Both bounds from the moments of r₁₂: masses 2 and 1 with the repulsion e^(−r/4)/(2r)

In the 3D continuum, two particles around a fixed centre have, in scaled units,
H = p₁²/4 + p₂²/2 − 1/r₁ − 1/r₂ + V, with V = e^(−r₁₂/4)/(2r₁₂).
Bound the lowest energy E.

Final and intermediate bounds are rounded outwards (lower ones down, upper ones up), with their terms rounded in the safe direction and Δ down. Gaps come from the printed bounds.

1. The bare state. Without V the ground state is φ = exp(−2r₁ − r₂), at −3/2, and the next level is 3/8 higher. That alone gives E ≥ −1.5. Convolving the two clouds gives u = r₁₂ the density −(128u/27 − 64u²/9)e^(−2u) + (128u/27 + 32u²/9)e^(−4u), so
⟨u⟩ = 185/108, ⟨u²⟩ = 15/4, ⟨u³⟩ = 1439/144, ⟨u⁴⟩ = 1005/32;
⟨ue^(u/4)⟩ ≈ 3.067751, ⟨u²e^(u/4)⟩ ≈ 7.624304, ⟨u³e^(u/4)⟩ ≈ 23.08388, ⟨u⁴e^(u/4)⟩ ≈ 82.50393, ⟨u⁵e^(u/4)⟩ ≈ 340.3188;
⟨e^(−u/4)/u⟩ ≈ 0.6099838, ⟨e^(−u/4)⟩ ≈ 0.6672447, ⟨ue^(−u/4)⟩ ≈ 1.021294, ⟨u²e^(−u/4)⟩ ≈ 1.998491, ⟨u³e^(−u/4)⟩ ≈ 4.758314.

2. Lower bounds. For any f(u), write ⟨f⟩φ as fφ plus a part orthogonal to φ. A state's overlap with the first is limited by its ⟨V⟩, and with the second by its excitation energy, through Cauchy–Schwarz. So E ≥ −3/2 + Δ whenever 0 < Δ < 3/8 and ⟨f⟩²/Δ ≥ ⟨f²/V⟩ + Var f/(3/8 − Δ).
f = 1 is Bazley's choice: ⟨1/V⟩ ≤ 6.1356 allows Δ = 0.1629, so E ≥ −1.3371.
f = 1 − 0.19u: f² = 1 − 0.38u + 0.0361u², ⟨f⟩ ≥ 0.67453, ⟨f²/V⟩ ≤ 2.0077 and Var f ≤ 0.02945. As 0.67453²/0.2082 ≥ 2.0077 + 0.02945/(3/8 − 0.2082), E ≥ −1.2918.
f = 1 − 0.3u + 0.026u²: f² = 1 − 0.6u + 0.142u² − 0.0156u³ + 0.000676u⁴, ⟨f⟩ ≥ 0.58361, ⟨f²/V⟩ ≤ 1.4282 and Var f ≤ 0.02946. As 0.58361²/0.2117 ≥ 1.4282 + 0.02946/(3/8 − 0.2117), E ≥ −1.2883.

3. Upper bounds. The trial state g(u)φ lies ⟨(3/4)g′² + Vg²⟩/⟨g²⟩ above −3/2.
g = 1: E ≤ −3/2 + 0.30500 = −1.195.
g = 1 + 0.4u: g² = 1 + 0.8u + 0.16u² and g′² = 0.16, so E ≤ −3/2 + (0.12 + 0.65360)/2.9703 ≤ −1.2395.
g = 1 + 0.25u + 0.04u²: g² = 1 + 0.5u + 0.1425u² + 0.02u³ + 0.0016u⁴ and g′² = 0.0625 + 0.04u + 0.0064u², so E ≤ −3/2 + (0.1163 + 0.56837)/2.6409 ≤ −1.2407.

Result: −1.2883 ≤ E ≤ −1.2407. Relative to the trial energy's rise above step 1, 0.2593, the gaps are 37.2% (constant f), 19.7% (linear f) and 18.4% (quadratic f).

Second case. Two particles around a fixed centre have, in scaled units,
H = p₁²/4 + p₂²/2 − 1/r₁ − 1/r₂ + V, with V = e^(−r₁₂/4)/(3r₁₂).

1. The bare state. As in the last case.

2. Lower bounds. Now E ≥ −3/2 + Δ whenever 0 < Δ < 3/8 and ⟨f⟩²/Δ ≥ ⟨f²/V⟩ + Var f/(3/8 − Δ).
f = 1 is Bazley's choice: ⟨1/V⟩ ≤ 9.2033 allows Δ = 0.1086, so E ≥ −1.3914.
f = 1 − 0.21u: f² = 1 − 0.42u + 0.0441u², ⟨f⟩ ≥ 0.64027, ⟨f²/V⟩ ≤ 2.6507 and Var f ≤ 0.03598. As 0.64027²/0.1460 ≥ 2.6507 + 0.03598/(3/8 − 0.1460), E ≥ −1.354.
f = 1 − 0.37u + 0.037u²: f² = 1 − 0.74u + 0.2109u² − 0.02738u³ + 0.001369u⁴, ⟨f⟩ ≥ 0.50495, ⟨f²/V⟩ ≤ 1.5033 and Var f ≤ 0.03769. As 0.50495²/0.1524 ≥ 1.5033 + 0.03769/(3/8 − 0.1524), E ≥ −1.3476.

3. Upper bounds. The trial state g(u)φ lies ⟨(3/4)g′² + Vg²⟩/⟨g²⟩ above −3/2.
g = 1: E ≤ −3/2 + 0.20333 ≤ −1.2966.
g = 1 + 0.22u: g² = 1 + 0.44u + 0.0484u² and g′² = 0.0484, so E ≤ −3/2 + (0.0363 + 0.31767)/1.9352 ≤ −1.3170.
g = 1 + 0.2u + 0.009u²: g² = 1 + 0.4u + 0.058u² + 0.0036u³ + 0.000081u⁴ and g′² = 0.04 + 0.0072u + 0.000324u², so E ≤ −3/2 + (0.04017 + 0.31457)/1.9412 ≤ −1.3172.

Result: −1.3476 ≤ E ≤ −1.3172. Relative to the trial energy's rise above step 1, 0.1828, the gaps are 40.6% (constant f), 20.1% (linear f) and 16.6% (quadratic f).

Third case. Two particles around a fixed centre have, in scaled units,
H = p₁²/4 + p₂²/2 − 1/r₁ − 1/r₂ + V, with V = e^(−r₁₂/4)/(4r₁₂).

1. The bare state. As in the last case.

2. Lower bounds. Now E ≥ −3/2 + Δ whenever 0 < Δ < 3/8 and ⟨f⟩²/Δ ≥ ⟨f²/V⟩ + Var f/(3/8 − Δ).
f = 1 is Bazley's choice: ⟨1/V⟩ ≤ 12.272 allows Δ = 0.0814, so E ≥ −1.4186.
f = 1 − 0.22u: f² = 1 − 0.44u + 0.0484u², ⟨f⟩ ≥ 0.62314, ⟨f²/V⟩ ≤ 3.3213 and Var f ≤ 0.03949. As 0.62314²/0.1118 ≥ 3.3213 + 0.03949/(3/8 − 0.1118), E ≥ −1.3882.
f = 1 − 0.4u + 0.042u²: f² = 1 − 0.8u + 0.244u² − 0.0336u³ + 0.001764u⁴, ⟨f⟩ ≥ 0.47231, ⟨f²/V⟩ ≤ 1.7159 and Var f ≤ 0.04119. As 0.47231²/0.1188 ≥ 1.7159 + 0.04119/(3/8 − 0.1188), E ≥ −1.3812.

3. Upper bounds. The trial state g(u)φ lies ⟨(3/4)g′² + Vg²⟩/⟨g²⟩ above −3/2.
g = 1: E ≤ −3/2 + 0.15250 = −1.3475.
g = 1 + 0.16u: g² = 1 + 0.32u + 0.0256u² and g′² = 0.0256, so E ≤ −3/2 + (0.0192 + 0.21242)/1.6441 ≤ −1.3591.
A quadratic term would gain less than 0.0003 (uncertified).

Result: −1.3812 ≤ E ≤ −1.3591. Relative to the trial energy's rise above step 1, 0.1409, the gaps are 42.2% (constant f), 20.7% (linear f) and 15.7% (quadratic f).